Free energy of the repulsive lattice gas on the Lieb lattice with two types of bond

The infinite Lieb lattice has sites A, B and C in each cell (x,y). With a bare letter meaning cell 0, the bonds of type 1 are the translates of A–B and A–B(−1,0); those of type 2 are the translates of A–C and A–C(0,−1). Each site holds n = 0 or 1 particles. The Boltzmann weight has a factor (1/3)^(nᵢnⱼ) for each bond of type 1, (1/4)^(nᵢnⱼ) for each bond of type 2 and 2^nᵢ for each site. Z sums these weights on a box of N sites with free boundaries. Bound p = lim (ln Z)/N, which is −βf per site.

Bounds are rounded outwards (lower ones down, upper ones up). Gaps and percentages come from the printed numbers.

Give the states 0, 1 independent probabilities (10/11, 1/11) on A; (3/8, 5/8) on B; (2/5, 3/5) on C. By Gibbs–Bogoliubov, p is at least any state's entropy plus its mean log weight, here 0.54640 + (5/132) ln(1/3) + (2/55) ln(1/4) + 0.43864 ln 2, so p ≥ 0.7584.

Order the sites by y, then x, then letter, and write the weight as a product of one factor W per site, which depends on that site and on a few earlier ones, its shield. Summing over the last site turns its W into a number R(shield), and so on backwards, so each site multiplies Z by between min R and max R. Moving a positive factor from some sites in one W to their translates in another leaves p unchanged, and can make R more even. Each site is numbered 0, and its shield 1, 2, … is the first k of its list, but always includes those before the semicolon, with which it interacts.
A: B(−1,0), C(0,−1); C(1,−1), C(−1,0), C(2,−1), C(−2,0), C(3,−1), C(−3,0)
B: A; C(1,−1), C(2,−1), C(3,−1), C(−1,0), C(4,−1), C(−2,0), C(5,−1)
C: A; C(−1,0), C(−2,0), B, C(1,−1), C(2,−1), C(−3,0), C(3,−1)

With nothing moved, only the sites that interact with site 0 matter.
A: W = (1/3)^(n₀n₁) · (1/4)^(n₀n₂) · 2^n₀, so R(00) = 1 + 2 = 3, R(01) = 1 + 1/2 = 3/2, R(10) = 1 + 2/3 = 5/3, R(11) = 1 + 1/6 = 7/6.
B: W = (1/3)^(n₀n₁) · 2^n₀, so R(0) = 1 + 2 = 3, R(1) = 1 + 2/3 = 5/3.
C: W = (1/4)^(n₀n₁) · 2^n₀, so R(0) = 1 + 2 = 3, R(1) = 1 + 1/2 = 3/2.
Hence 7/6 × 5/3 × 3/2 ≤ e^(3p) ≤ 3 × 3 × 3, and 0.356 ≤ p ≤ 1.099.

At k = 1, move factors from 1 of A to 0 of B; 2 of A to 0 of C; 1 of B to 0 of A and 1 of C to 0 of A.
A: W = (1/3)^(n₀n₁) · (1/4)^(n₀n₂) · 2^n₀ · (28/23)^n₁ · (14/11)^n₂ · (17/29)^n₀ · (13/24)^n₀, so R(00) = 1 + 0.635 = 1.635, R(01) = 1.273 + 0.202 = 1.475, R(10) = 1.217 + 0.258 = 1.475, R(11) = 1.549 + 0.082 = 1.631.
B: W = (1/3)^(n₀n₁) · 2^n₀ · (23/28)^n₀ · (29/17)^n₁, so R(0) = 1 + 23/14 = 37/14, R(1) = 29/17 + 667/714 = 1885/714.
C: W = (1/4)^(n₀n₁) · 2^n₀ · (11/14)^n₀ · (24/13)^n₁, and R = 1 + 11/7 = 18/7 always.
Hence, rounding outwards, 1.474 × 1885/714 × 18/7 ≤ e^(3p) ≤ 1.636 × 37/14 × 18/7, and 0.767 ≤ p ≤ 0.803.

At k = 2, move factors from 1 of A to 0 of B; 2 of A to 0 of C; 1 of B to 0 of A; 2 of B to 0 of C; 1 of C to 0 of A and 1,2 of A to 0,2 of B.
A: W = (1/3)^(n₀n₁) · (1/4)^(n₀n₂) · 2^n₀ · (27/20)^n₁ · (24/17)^n₂ · (17/29)^n₀ · (13/24)^n₀ · (22/27)^(n₁n₂), so R(00) = 1 + 0.6351 = 1.6351, R(01) = 1.4118 + 0.2241 = 1.6359, R(10) = 1.3500 + 0.2858 = 1.6358, R(11) = 1.5529 + 0.0822 = 1.6351.
B: W = (1/3)^(n₀n₁) · 2^n₀ · (20/27)^n₀ · (29/17)^n₁ · (19/21)^n₂ · (27/22)^(n₀n₂), so R(00) = 1 + 1.4815 = 2.4815, R(01) = 0.9048 + 1.6450 = 2.5498, R(10) = 1.7059 + 0.8424 = 2.5483, R(11) = 1.5434 + 0.9354 = 2.4788.
C: W = (1/4)^(n₀n₁) · 2^n₀ · (17/24)^n₀ · (21/19)^n₀ · (24/13)^n₁, so R(00) = R(01) = 1 + 119/76 = 195/76, R(10) = R(11) = 24/13 + 357/494 = 1269/494.
Hence, rounding outwards, 1.6350 × 2.4788 × 195/76 ≤ e^(3p) ≤ 1.6360 × 2.5498 × 1269/494, and 0.7805 ≤ p ≤ 0.7906.

At k = 3, move factors from 1 of A to 0 of B; 2 of A to 0 of C; 1 of B to 0 of A; 2 of B to 0 of C; 1 of C to 0 of A; 1,2 of A to 0,2 of B and 1,2 of B to 0,3 of A.
A: W = (1/3)^(n₀n₁) · (1/4)^(n₀n₂) · 2^n₀ · (51/38)^n₁ · (7/5)^n₂ · (3/5)^n₀ · (7/13)^n₀ · (79/95)^(n₁n₂) · (20/21)^(n₀n₃), so R(000) = 1.6462, R(001) = R(011) = 1 + 0.6154 = 1.6154, R(010) = 1.6262, R(100) = 1.6312, R(101) = 1.6174, R(110) = 1.5625 + 0.0841 = 1.6466, R(111) = 1.6426.
B: W = (1/3)^(n₀n₁) · 2^n₀ · (38/51)^n₀ · (5/3)^n₁ · (25/28)^n₂ · (95/79)^(n₀n₂) · (21/20)^(n₁n₂), so R(000) = R(001) = 1 + 1.4902 = 2.4902, R(010) = R(011) = 0.8929 + 1.6000 = 2.4929, R(100) = R(101) = 1.6667 + 0.8279 = 2.4946, R(110) = R(111) = 1.5625 + 0.9333 = 2.4958.
C: W = (1/4)^(n₀n₁) · 2^n₀ · (5/7)^n₀ · (28/25)^n₀ · (13/7)^n₁, and R = 1 + 8/5 = 13/5 always.
Hence, rounding outwards, 1.6153 × 2.4901 × 13/5 ≤ e^(3p) ≤ 1.6467 × 2.4959 × 13/5, and 0.7824 ≤ p ≤ 0.7897.

Next, arbitrary moved factors are optimized for each side separately, the lower one by a local search. The upper bound is then the Markov entropy decomposition, which replaces the entropy per site by that of a site given its shield. Gaps are relative to Δ = p − 0.6256, the gain over uniformly random states, which is 0.160 at the midpoint of the best bounds.
k | shield states | p ≥ | p ≤ | gap/Δ | time
1 | 8 | 0.774 | 0.802 | 18% | 0.1 s
2 | 12 | 0.7846 | 0.7877 | 1.9% | 0.1 s
3 | 24 | 0.78579 | 0.78609 | 0.19% | 0.1 s
4 | 48 | 0.78583 | 0.78604 | 0.13% | 0.1 s
6 | 192 | 0.7859220 | 0.7859268 | 0.0030% | 0.2 s
8 | 768 | 0.78592395 | 0.78592415 | 0.00013% | 0.8 s

Adding C(1,−1) for A, C(2,−1) for B and C(−2,0) for C at k = 3 divides the gap by 10, while adding C(−1,0) for A, C(3,−1) for B and B for C at k = 4 removes 30% of it. The Bethe approximation, 0.7859220, lies 0.0012% of Δ below the best lower bound. At k = 6, the upper bound is 1.099 with nothing moved, 0.8020 with one-site factors, 0.786160 with pairs, 0.7859304 with triples and 0.7859268 with four-site factors, as with all factors.

The local distribution that attains the k = 8 upper bound has, uncertified, ⟨nᵢnⱼ⟩ = 0.059 on type 1, ⟨nᵢnⱼ⟩ = 0.047 on type 2 and ⟨nᵢ⟩ = 0.435, against 0.057, 0.055 and 0.439 in the product state. With the weight 2^(nᵢ) changed to w^(nᵢ), the bounds on p are these.
w | product state ≥ | k = 6 ≥ | k = 6 ≤
5/4 | 0.569 | 0.5979870 | 0.5979905
3/2 | 0.638 | 0.6669131 | 0.6669172
5/3 | 0.680 | 0.7090481 | 0.7090525
2 | 0.758 | 0.7859220 | 0.7859268
5/2 | 0.860 | 0.8867076 | 0.8867126
3 | 0.949 | 0.9743267 | 0.9743316
5 | 1.221 | 1.2428350 | 1.2428389